Critical couplings of two, three and many bosons with the attraction e^(−r) + r·e^(−4r)

In the 3D continuum (ħ = 1), N bosons have H = Σ pᵢ²/2 − gΣ v(rᵢⱼ), with v = e^(−r) + r·e^(−4r). Let g(N) be the infimum of the g at which H takes negative values. Bound g(3), and compare with g(2).

Final and intermediate bounds are rounded outwards (lower ones down, upper ones up), with the terms of ⟨v⟩ rounded down and the closing ranges of g inwards. Gaps come from the printed bounds.

1. Reduction to a pair. Since Σ pᵢ² ≥ Σ (pᵢ − pⱼ)²/N, H is at least 2/N of a sum of two-body Hamiltonians with coupling Ng/2. So g(N) ≥ 2g(2)/N. As v ≥ 0, by Birman and Schwinger 1/g(2) is the largest eigenvalue of the s-wave kernel K = √v(r)·min(r, r′)·√v(r′) on r > 0. No eigenvalue is negative, so the largest lies between tr K²/tr K and √(tr K²) ≤ tr K.

2. The trace. tr K = ∫rv dr = 1 + 1/32 = 33/32, so g(2) ≥ 0.9696 and g(3) ≥ 2·0.9696/3 ≥ 0.646.

3. The trace of the square. tr K² = 2∫vI dr, where I = ∫₀ʳ s²v ds = 259/128 − (2 + 2r + r²)e^(−r) − (3/128 + 3r/32 + 3r²/16 + r³/4)e^(−4r). Collecting equal exponents, tr K² = 2(259/128 − 7/4 + 259/2048 − 0.1354375 − 39/32768) ≈ 0.52655. So 1.378 ≤ 1/√(tr K²) ≤ g(2) ≤ tr K/tr K² ≤ 1.959, and g(3) ≥ 2·1.378/3 = 689/750 ≥ 0.918.

4. Three bosons. In exp(−0.2(r₁₂ + r₁₃ + r₂₃)), integrating out the third particle gives r₁₂ the density (64r²/875 + 128r³/4375 + 256r⁴/65625)e^(−0.8r), so ⟨v⟩ ≥ 0.025083 + 0.016722 + 0.004954 + 0.000826 + 0.000275 + 0.000038 = 0.047898. By parts, the kinetic energy for each pair is 0.2⟨1/r⟩ = 2/35, and ⟨H⟩ < 0 once g⟨v⟩ exceeds it. So g(3) ≤ (2/35)/0.047898 ≤ 1.194.

5. Many bosons. With all in e^(−r/2), r₁₂ has the density (r²/16 + r³/16 + r⁴/48)e^(−r), so ⟨v⟩ ≥ 0.015625 + 0.023437 + 0.015625 + 0.0006 + 0.00048 + 0.00016 = 0.055927. The relative kinetic energy is (1/8)(N − 1), against gN(N − 1)⟨v⟩/2. So N·g(N) ≤ (1/4)/0.055927 ≤ 4.471, while step 1 gives N·g(N) ≥ 2.756.

Result: 0.918 ≤ g(3) ≤ 1.194. Relative to the lower bound on g(2), 1.378, the gaps are 39.8% (trace) and 20.0% (trace of the square). For 1.194 < g < 1.378, three bind and two don't. For 0.895 < g < 0.918, five have negative energy and three don't. Numerically g(2) ≈ 1.410 (uncertified).

Second case. N bosons have H = Σ pᵢ²/2 − gΣ v(rᵢⱼ), with v = e^(−r) + 8r·e^(−4r).

1. Reduction to a pair. As in the last case.

2. The trace. tr K = ∫rv dr = 1 + 1/4 = 5/4, so g(2) ≥ 0.8 and g(3) ≥ 2·0.8/3 = 8/15 ≥ 0.533.

3. The trace of the square. tr K² = 2∫vI dr, where I = ∫₀ʳ s²v ds = 35/16 − (2 + 2r + r²)e^(−r) − (3/16 + 3r/4 + 3r²/2 + 2r³)e^(−4r). Collecting equal exponents, tr K² = 2(35/16 − 7/4 + 35/32 − 1.0835 − 39/512) = 0.74315625. So 1.160 ≤ 1/√(tr K²) ≤ g(2) ≤ tr K/tr K² ≤ 1.683, and g(3) ≥ 2·1.160/3 = 58/75 ≥ 0.773.

4. Three bosons. In exp(−(1/4)(r₁₂ + r₁₃ + r₂₃)), integrating out the third particle gives r₁₂ the density (r²/7 + r³/14 + r⁴/84)e^(−r), so ⟨v⟩ ≥ 0.035714 + 0.026785 + 0.008928 + 0.010971 + 0.004388 + 0.000731 = 0.087517. By parts, the kinetic energy for each pair is (1/4)⟨1/r⟩ = 5/56, and ⟨H⟩ < 0 once g⟨v⟩ exceeds it. So g(3) ≤ (5/56)/0.087517 ≤ 1.021.

5. Many bosons. With all in e^(−0.6r), r₁₂ has the density (0.108r² + 0.1296r³ + 0.05184r⁴)e^(−1.2r), so ⟨v⟩ ≥ 0.020285 + 0.033194 + 0.024141 + 0.007090 + 0.006544 + 0.002517 = 0.093771. The relative kinetic energy is 0.18(N − 1), against gN(N − 1)⟨v⟩/2. So N·g(N) ≤ 0.36/0.093771 ≤ 3.840, while step 1 gives N·g(N) ≥ 2.32.

Result: 0.773 ≤ g(3) ≤ 1.021. Relative to the lower bound on g(2), 1.160, the gaps are 42.1% (trace) and 21.4% (trace of the square). For 1.021 < g < 1.160, three bind and two don't. For 0.768 < g < 0.773, five have negative energy and three don't. Numerically g(2) ≈ 1.192 (uncertified).

Third case. N bosons have H = Σ pᵢ²/2 − gΣ v(rᵢⱼ), with v = e^(−r) + 48r·e^(−4r).

1. Reduction to a pair. As in the last case.

2. The trace. tr K = ∫rv dr = 1 + 3/2 = 5/2, so g(2) ≥ 0.4 and g(3) ≥ 2·0.4/3 = 4/15 ≥ 0.2666.

3. The trace of the square. tr K² = 2∫vI dr, where I = ∫₀ʳ s²v ds = 25/8 − (2 + 2r + r²)e^(−r) − (9/8 + 9r/2 + 9r² + 12r³)e^(−4r). Collecting equal exponents, tr K² = 2(25/8 − 7/4 + 75/8 − 6.501 − 351/128) = 3.013625. So 0.5760 ≤ 1/√(tr K²) ≤ g(2) ≤ tr K/tr K² ≤ 0.8296, and g(3) ≥ 2·0.5760/3 = 0.384.

4. Three bosons. In exp(−(3/8)(r₁₂ + r₁₃ + r₂₃)), integrating out the third particle gives r₁₂ the density (27r²/56 + 81r³/224 + 81r⁴/896)e^(−3r/2), so ⟨v⟩ ≥ 0.06171 + 0.05554 + 0.02221 + 0.15174 + 0.08277 + 0.01881 = 0.39278. By parts, the kinetic energy for each pair is (3/8)⟨1/r⟩ = 45/224, and ⟨H⟩ < 0 once g⟨v⟩ exceeds it. So g(3) ≤ (45/224)/0.39278 ≤ 0.5115.

5. Many bosons. With all in e^(−r), r₁₂ has the density (r²/2 + r³ + 2r⁴/3)e^(−2r), so ⟨v⟩ ≥ 0.03703 + 0.07407 + 0.06584 + 0.11111 + 0.14814 + 0.08230 = 0.51849. The relative kinetic energy is (1/2)(N − 1), against gN(N − 1)⟨v⟩/2. So N·g(N) ≤ 1/0.51849 ≤ 1.929, while step 1 gives N·g(N) ≥ 1.152.

Result: 0.384 ≤ g(3) ≤ 0.5115. Relative to the lower bound on g(2), 0.5760, the gaps are 42.5% (trace) and 22.1% (trace of the square). For 0.5115 < g < 0.5760, three bind and two don't. For 0.3215 < g < 0.384, six have negative energy and three don't. Numerically g(2) ≈ 0.5905 (uncertified).